18 spin-polarized electrons on Haldane's sphere at 2l = 28 with Coulomb repulsion

N = 18 spin-polarized electrons share the 29 orbitals of one Landau level on a sphere, a finite shell with l = 14. That is one flux quantum above the value 2l = (3/2) N of the conjugate Laughlin ν = 2/3 state. With n_m the number of pairs of angular momentum 2l − m (m odd), and Haldane's pseudopotentials V_m as coefficients,
H = 0.4619 n₁ + 0.2939 n₃ + 0.2359 n₅ + 0.2047 n₇ + 0.185 n₉ + 0.1713 n₁₁ + 0.1614 n₁₃ + 0.154 n₁₅ + 0.1483 n₁₇ + 0.144 n₁₉ + 0.1408 n₂₁ + 0.1385 n₂₃ + 0.137 n₂₅ + 0.1361 n₂₇.
These are the rounded values for 1/r (in units of e²/εℓ) in the n = 0 Landau level, with r the chord in magnetic lengths ℓ and radius √14. There is no neutralizing background. Bound the ground-state energy E.

Bounds are rounded outwards (lower ones down, upper ones up), and the certificate's constant down. Gaps come from the printed numbers, and the shares of the excess are rounded to sum to 100%.

The 14 numbers n_m ≥ 0 sum to 153. Spread evenly over the pair states they give 35.350, the mean energy of all 3.5×10⁷ states. The occupations 11000011111111110000001111110 of the L_z orbitals give E ≤ 34.441. An unrestricted determinant (0.3 s) gives E ≤ 34.264. Gaps to the best upper bound are given as shares of the 1.086 gained below that mean.

Minimizing ⟨H⟩ over mean n_m, under conditions that every state obeys, bounds E from below. The rank-k density multipole has the square G_k = 18 + 2 Σ R_k(m) n_m ≥ 0, where the 6j symbol in R_k(m) = 29(−1)^m{14 14 28−m; 14 14 k} makes it a polynomial in x = (28 − m)(29 − m)/420 − 1: R₁ = x, R₂ = (420 x² + x − 140)/279. The eleven holes form h_m = n_m − (7/29) w_m ≥ 0 pairs in a channel of w_m states, so n₁ ≥ 385/29, n₃ ≥ 357/29, n₅ ≥ 329/29 and so on.
With G₁ alone, the minimum 28.867 has n₇ ≈ 28.54 and n₉ ≈ 124.46, where R₁ ≈ 0.100, −0.095 and G₁ = 0. Dually, with rounded multipliers, every V_m ≥ 0.1946 + 0.1009 R₁, and Σ R_k n_m ≥ −9, so E ≥ 153·0.1946 − 9·0.1009 ≥ 28.865.
With G₁ and G₂ alone, the minimum 31.175 has n₅ ≈ 77.54, n₇ ≈ 38.10 and n₂₇ ≈ 37.36, where R₂ ≈ −0.352, −0.486, 0.986 and G₁ = G₂ = 0. Dually, again with rounded multipliers, every V_m ≥ 0.2132 + 0.1192 R₁ + 0.0421 R₂, so E ≥ 153·0.2132 − 9·0.1613 ≥ 31.167.
With G₁, …, G₃ alone, the minimum 32.605 has n₃ ≈ 45.58, n₅ ≈ 34.72, n₁₅ ≈ 41.85 and n₁₇ ≈ 30.85, where R₃ ≈ −0.412, −0.401, 0.399, 0.227 and G₁ = G₂ = G₃ = 0.
With G₁, …, G₄ alone, the minimum 33.089 has n₁ ≈ 2.17, n₃ ≈ 58.88, n₁₁ ≈ 35.41, n₁₃ ≈ 40.42 and n₂₇ ≈ 16.12, where R₄ ≈ −0.214, −0.376, 0.133, −0.159, 0.952 and G₁ = G₂ = G₃ = G₄ = 0.
Each row gives the bound, and the multipole that its minimum violates most, both from unrounded n_m.
conditions | E ≥ | gap | worst multipole | time
G_k, k ≤ 1 | 28.867 | 497% | G₂ = −131 | <1 ms
G_k, k ≤ 2 | 31.175 | 284% | G₃ = −129 | <1 ms
G_k, k ≤ 3 | 32.605 | 153% | G₄ = −72 | 1 ms
G_k, k ≤ 4 | 33.089 | 108% | G₅ = −66 | 2 ms
G_k, k ≤ 5 | 33.472 | 73% | G₉ = −17 | 2 ms
G_k, k ≤ 6 | 33.489 | 71% | G₉ = −34 | 3 ms
G_k, k ≤ 8 | 33.489 | 71% | G₉ = −34 | 4 ms
G_k, k ≤ 10 | 33.499 | 70% | G₁₁ = −27 | 6 ms
G_k, k ≤ 12 | 33.539 | 67% | G₁₃ = −26 | 7 ms
G_k, k ≤ 16 | 33.612 | 60% | G₁₈ = −4.5 | 10 ms
G_k, k ≤ 20 | 33.612 | 60% | G₂₁ = −0.062 | 20 ms
G_k, k ≤ 28 | 33.612 | 60% | all ≥ 0 | 20 ms
all G_k, holes | 33.835 | 40% | all ≥ 0 | 40 ms
Onsager's choice, subtracting the potential's own multipole expansion, gives 31.759 (gap 231%).

A rounded certificate for the full linear program subtracts
0.07663 G₁ + 0.04184 G₂ + 0.01726 G₃ + 0.00416 G₄ + 0.00007 G₇ + 0.00056 G₁₃ + 0.00087 G₁₄ + 0.00075 G₁₅ + 0.00038 G₁₆ + 0.06703 h₁ + 0.0012 h₉ + 0.00017 h₁₉ + 0.00038 h₂₁
from H, leaving the constant −1.662027 and pair energies ≥ 0.232001. So E ≥ 153·0.232001 − 1.662027 ≥ 33.834. The best trial state's excess of 0.430 over that sits, by unrounded values, in h₁ (40%), G₂ (21%), G₃ (15%), G₁ (13%) and G₄ (6%), with the other 5% in smaller terms. The unrounded certificate, which isn't printed, proves the stronger 33.835.

For cubic O, O†O + OO† has no three-body part, so it constrains the n_m too. Its positivity for O = a†a†a† (T1: 37 blocks up to 5×5, 70 ms) gives 33.844 (gap 39%). Adding O = a†a†a (T2: 41 blocks up to 14×14, 0.2 s) gives 33.913 (gap 32%). In all, 33.913 ≤ E ≤ 34.264, with the lower bound from the run with T2, whose own certificate isn't printed.

The mean n_m for m ≤ 19 at each optimum, and the structure factor from all the unrounded n_m (uncertified):
m | x | spread evenly | linear program | + T1, T2 | best trial
1 | 0.80 | 20.73 | 13.28 | 13.28 | 15.84
3 | 0.55 | 19.22 | 20.61 | 25.04 | 21.15
5 | 0.31 | 17.71 | 30.03 | 19.73 | 20.28
7 | 0.10 | 16.20 | 10.93 | 14.33 | 15.68
9 | −0.10 | 14.70 | 9.41 | 13.09 | 13.31
11 | −0.27 | 13.19 | 10.94 | 13.72 | 13.08
13 | −0.43 | 11.68 | 13.96 | 13.37 | 12.87
15 | −0.57 | 10.17 | 17.97 | 11.41 | 11.36
17 | −0.69 | 8.67 | 8.39 | 8.78 | 9.00
19 | −0.79 | 7.16 | 4.59 | 6.55 | 6.82
G_k/18 for k = 1, …, 12, linear program: 0, 0, 0, 0, 0.89, 2.04, 0, 0.31, 0.55, 0.59, 0.84, 0.77.
+ T1, T2: 0.00, 0.03, 0.08, 0.20, 0.59, 1.27, 0.84, 0.68, 0.54, 0.42, 0.32, 0.25.
Best trial: 0.04, 0.12, 0.21, 0.33, 0.63, 0.95, 0.53, 0.52, 0.51, 0.48, 0.43, 0.38.

Adding ⟨H⟩ ≤ 34.264 and extremizing each quantity proves that every ground state has 13.27 ≤ ⟨n₁⟩ ≤ 17.48, 14.40 ≤ ⟨n₃⟩ ≤ 27.76, 2.99 ≤ ⟨G₆⟩ ≤ 31.97 and G₁ ≤ 3.86. As L(L + 1) = 210 G₁, its angular momentum is L ≤ 27, out of a possible 99.